Classical Heisenberg spins on the honeycomb lattice, with J₁, J₂, J₄ and J₅

The infinite honeycomb lattice consists of the integer points (x, y) with x − y not divisible by 3, with metric R² = x² + xy + y². Each site has a classical unit vector S in three dimensions, and H = Σ J Sᵢ·Sⱼ, counting each pair once, with couplings labelled by symmetry class.

class | R² | example | pairs per site
1 | 1 | (1,0) to (0,1) | 3/2
2 | 3 | (2,0) to (0,1) | 3
4 | 7 | (−2,0) to (0,1) | 3
5 | 9 | (−2,0) to (1,0) | 3

Bound the ground-state energy per site, E₀, for (J₁, J₂, J₄, J₅) = (20, 2, −3, −1), (8, −1, 1, 1), (−8, −3, 2, −2) and (−3, 1, −1, 1).

Decimal bounds are rounded outwards (lower ones down, upper ones up). The field that saturates the spins is rounded up, and gaps come from the printed bounds.

The Luttinger–Tisza method relaxes |S| = 1 on every site to ⟨|S|²⟩ = 1 on average. The energy is then a quadratic form in Fourier modes, so E₀ ≥ min λ(k), where λ is the lowest eigenvalue of Λ = ½ Σ J e^(ik·r), summed over the separations r from one sublattice to another. Here k·r = ux + vy, and the sublattices are those of (0,1) and (1,0). The nonzero upper entries are
Λ₁₁ = Λ₂₂ = J₂(cos(2u−v) + cos(u+v) + cos(u−2v)) + J₅(cos 3u + cos(3u−3v) + cos 3v)
Λ₁₂ = (1/2)J₁(e^(i(u−v)) + e^(iv) + e^(−iu)) + (1/2)J₄(e^(i(3u−2v)) + e^(i(2u−3v)) + e^(i(u+2v)) + e^(i(−u+3v)) + e^(i(−2u−v)) + e^(i(−3u+v)))

Symmetric points of the zone, with some exact eigenvalues, are:
k₁ = (0°, 0°): (6J₂ + 6J₅ − 3J₁ − 6J₄)/2, (3J₁ + 6J₂ + 6J₄ + 6J₅)/2
k₂ = (120°, 0°): (6J₅ − 3J₂)/2 (×2)
k₃ = (120°, 60°): (−J₁ − 2J₂ − 2J₄ − 2J₅)/2, (J₁ − 2J₂ + 2J₄ − 2J₅)/2

For (20, 2, −3, −1), in terms of each class's mean C = ⟨Sᵢ·Sⱼ⟩, the energy per site is E = 30C₁ + 6C₂ − 9C₄ − 3C₅ ≥ −48. A squared sum of the spins a, b, c, … of a cluster is never negative, and averaging it over the cluster's symmetry images constrains these means. Brackets give the classes of its pairs. Elaborate squares can do better than simple ones, but are listed only where they match the best bound from λ.
On the centred triangle a (−1,0), b (2,0), c (0,1), d (−1,3) [ac, bc, cd in class 2; ab, ad, bd in 5], ⟨|a + b − c + d|²⟩ = 4 − 6C₂ + 6C₅, so L₁ = 2 − 3C₂ + 3C₅ ≥ 0.
On the centred triangle a (1,−1), b (1,0), c (2,0), d (0,1) [ab, bc, bd in 1; ac, ad, cd in 2], L₂ = ⟨|a + 2b + c + d|²⟩ = 7 + 12C₁ + 6C₂ ≥ 0.
On a (0,−1), b (1,0), c (2,0), d (−1,1) [bc in 1; ab, ad, bd in 2; ac, cd in 4], L₃ = ⟨|b + 2c − a − d|²⟩ = 7 + 4C₁ − 2C₂ − 8C₄ ≥ 0.
On a (1,0), b (2,0), c (0,1), d (3,1) [ab, ac in 1; bc, bd in 2; ad in 4; cd in 5], L₄ = ⟨|2a + b + c − d|²⟩ = 7 + 8C₁ − 4C₄ − 2C₅ ≥ 0. So E + 93/4 = (1/4)L₁ + (19/16)L₂ + (3/16)L₃ + (15/8)L₄ ≥ 0.
In floating point, λ = −18, −6, −8 at the symmetric points. The least found is −21.1375, at k = (53.8°, 0°). A grid of N steps along each reciprocal period misses at most B(2π/N)²/8, where B sums bounds on Λ's second derivatives in those phases. With B = 184/3, the grids N = 8, 64, 8192 (refined only where needed, in interval arithmetic) have the least λ = −20.8995, −21.1345, −21.13749, and so prove E₀ ≥ −25.7, −21.209, −21.1375.
Coplanar spins at azimuth k·r + φ on the site at r (one φ for each sublattice), with k = (53.8°, 0°), φ = (0°, 180°), all at polar angle 90° (as whenever none is given), have C = (−0.72707, 0.29295, 0.21984, −0.29851) and E ≤ −21.1374. So −21.1375 ≤ E₀ ≤ −21.1374. Relative to the size of the upper bound, the gaps were 127% (bonds), 10% (squares) and 0.00047% (Luttinger–Tisza, all from the grid and rounding). The lower bound used only ⟨|S|²⟩ = 1, so it holds for every mode. The uniform mode has eigenvalue 24, so at magnetization M, E ≥ −21.1375 + 45.1375M², and a field h ≥ 90.28, which adds −hM, saturates the spins.

For (8, −1, 1, 1), E = 12C₁ − 3C₂ + 3C₄ + 3C₅ ≥ −21.
On (0,−1), (1,0), (2,0) [bc in 1; ab in 2; ac in 4], ⟨|2b + c − a|²⟩ = 6 + 4C₁ − 4C₂ − 2C₄, so L₅ = 3 + 2C₁ − 2C₂ − C₄ ≥ 0.
On (−2,0), (1,0), (0,1) [bc in 1; ac in 4; ab in 5], ⟨|a + 2b + 3c|²⟩ = 14 + 12C₁ + 6C₄ + 4C₅, so L₆ = 7 + 6C₁ + 3C₄ + 2C₅ ≥ 0. So E + 15 = (3/2)L₅ + (3/2)L₆ ≥ 0.
Here λ = −15, 9/2, −5 at the symmetric points. The least found is −15, at k₁.
Collinear spins with k = (0°, 0°), φ = (0°, 180°) have C = (−1, 1, −1, 1) and E = −15. So E₀ = −15. The gaps were 40% (bonds) and 0 (squares).

For (−8, −3, 2, −2), E = −12C₁ − 9C₂ + 6C₄ − 6C₅ ≥ −33.
On the sites of L₆, ⟨|a − 2b + c|²⟩ = 6 − 4C₁ + 2C₄ − 4C₅, so L₇ = 3 − 2C₁ + C₄ − 2C₅ ≥ 0.
On the sites of L₅, ⟨|2b − a − c|²⟩ = 6 − 4C₁ − 4C₂ + 2C₄, so L₈ = 3 − 2C₁ − 2C₂ + C₄ ≥ 0. So E + 21 = 3L₇ + 3L₈ + 3(1 − C₂) ≥ 0.
Here λ = −21, −3/2, 3 at the symmetric points. The least found is −21, at k₁.
Collinear spins with k = (0°, 0°), φ = (0°, 0°) have C = (1, 1, 1, 1) and E = −21. So E₀ = −21. The gaps were 57% (bonds) and 0 (squares).

For (−3, 1, −1, 1), E = −(9/2)C₁ + 3C₂ − 3C₄ + 3C₅ ≥ −27/2.
On the sites of L₄, ⟨|b + c + d − a|²⟩ = 4 − 4C₁ + 4C₂ − 2C₄ + 2C₅, so L₉ = 2 − 2C₁ + 2C₂ − C₄ + C₅ ≥ 0.
On the sites of L₁, ⟨|a + b + c + d|²⟩ = 4 + 6C₂ + 6C₅, so L₁₀ = 2 + 3C₂ + 3C₅ ≥ 0.
On a (1,0), b (0,1), c (2,1), d (3,1), e (0,2) [ab, be, cd in 1; ac, ae, ce in 2; bc in a further class 3, with R² = 4; ad, de in 4; bd in 5], ⟨|3b + c + 2d − 2a − 2e|²⟩ = 22 − 20C₁ − 16C₄ + 12C₅ + 6C₃, so 11 − 10C₁ − 8C₄ + 6C₅ + 3C₃ ≥ 0. On a (1,0), b (2,0), c (0,1), d (3,1), e (0,2), f (1,3) [ab, ac, ce in 1; ae, bc, bd, ef in 2; be, df in 3; ad, bf, cf, de in 4; af, cd in 5], ⟨|2a − b − 2c − d + e + f|²⟩ = 12 − 16C₁ + 12C₂ − 12C₄ + 8C₅ − 4C₃, so 3 − 4C₁ + 3C₂ − 3C₄ + 2C₅ − C₃ ≥ 0. Adding these two with weights 1 and 3 cancels C₃ and leaves L₁₁ = 20 − 22C₁ + 9C₂ − 17C₄ + 12C₅ ≥ 0.
On a (1,−1), b (−1,0), c (2,0), d (−1,1), e (0,2), f (1,2) [bd, ef in 1; ab, ac, cf, de in 2; ad, ce in 3; ae, be, cd, df in 4; af, bc in 5; bf in a further class 6, with R² = 12], ⟨|b + c + e − a − d − f|²⟩ = 6 − 4C₁ − 8C₂ + 4C₅ + 4C₃ − 2C₆, so 3 − 2C₁ − 4C₂ + 2C₅ + 2C₃ − C₆ ≥ 0. On the regular hexagon a (2,0), b (0,1), c (3,1), d (−1,3), e (2,3), f (0,4) [ab, ac, bd, ce, df, ef in 2; ad, ae, bc, bf, cf, de in 5; af, be, cd in 6], ⟨|a − b − c + d + e − f|²⟩ = 6 − 12C₂ + 12C₅ − 6C₆, so 1 − 2C₂ + 2C₅ − C₆ ≥ 0. On a (−2,0), b (−1,0), c (1,0), d (−1,1), e (0,1), f (0,2) [ab, bd, ce, de, ef in 1; ad, be, cd, cf, df in 2; bc in 3; ae, bf in 4; ac in 5; af in 6], ⟨|a − b + c + 2d − 2e + f|²⟩ = 12 − 22C₁ + 18C₂ − 6C₄ + 2C₅ − 2C₃ + 2C₆, so 6 − 11C₁ + 9C₂ − 3C₄ + C₅ − C₃ + C₆ ≥ 0. Adding these three with weights 1, 1 and 2 cancels C₃ and C₆ and leaves 16 − 24C₁ + 12C₂ − 6C₄ + 6C₅ ≥ 0, or L₁₂ = 8 − 12C₁ + 6C₂ − 3C₄ + 3C₅ ≥ 0. So E + 9/2 = (3/10)L₉ + (1/4)L₁₀ + (3/20)L₁₁ + (1/20)L₁₂ ≥ 0.
Here λ = −3/2, 3/2, −9/2 at the symmetric points. The least found is −9/2, at k₃.
Collinear spins with k = (120°, 60°), φ = (0°, −60°) have C = (1/3, −1/3, 1/3, −1/3) and E = −9/2. So E₀ = −9/2. The gaps were 200% (bonds) and 0 (squares).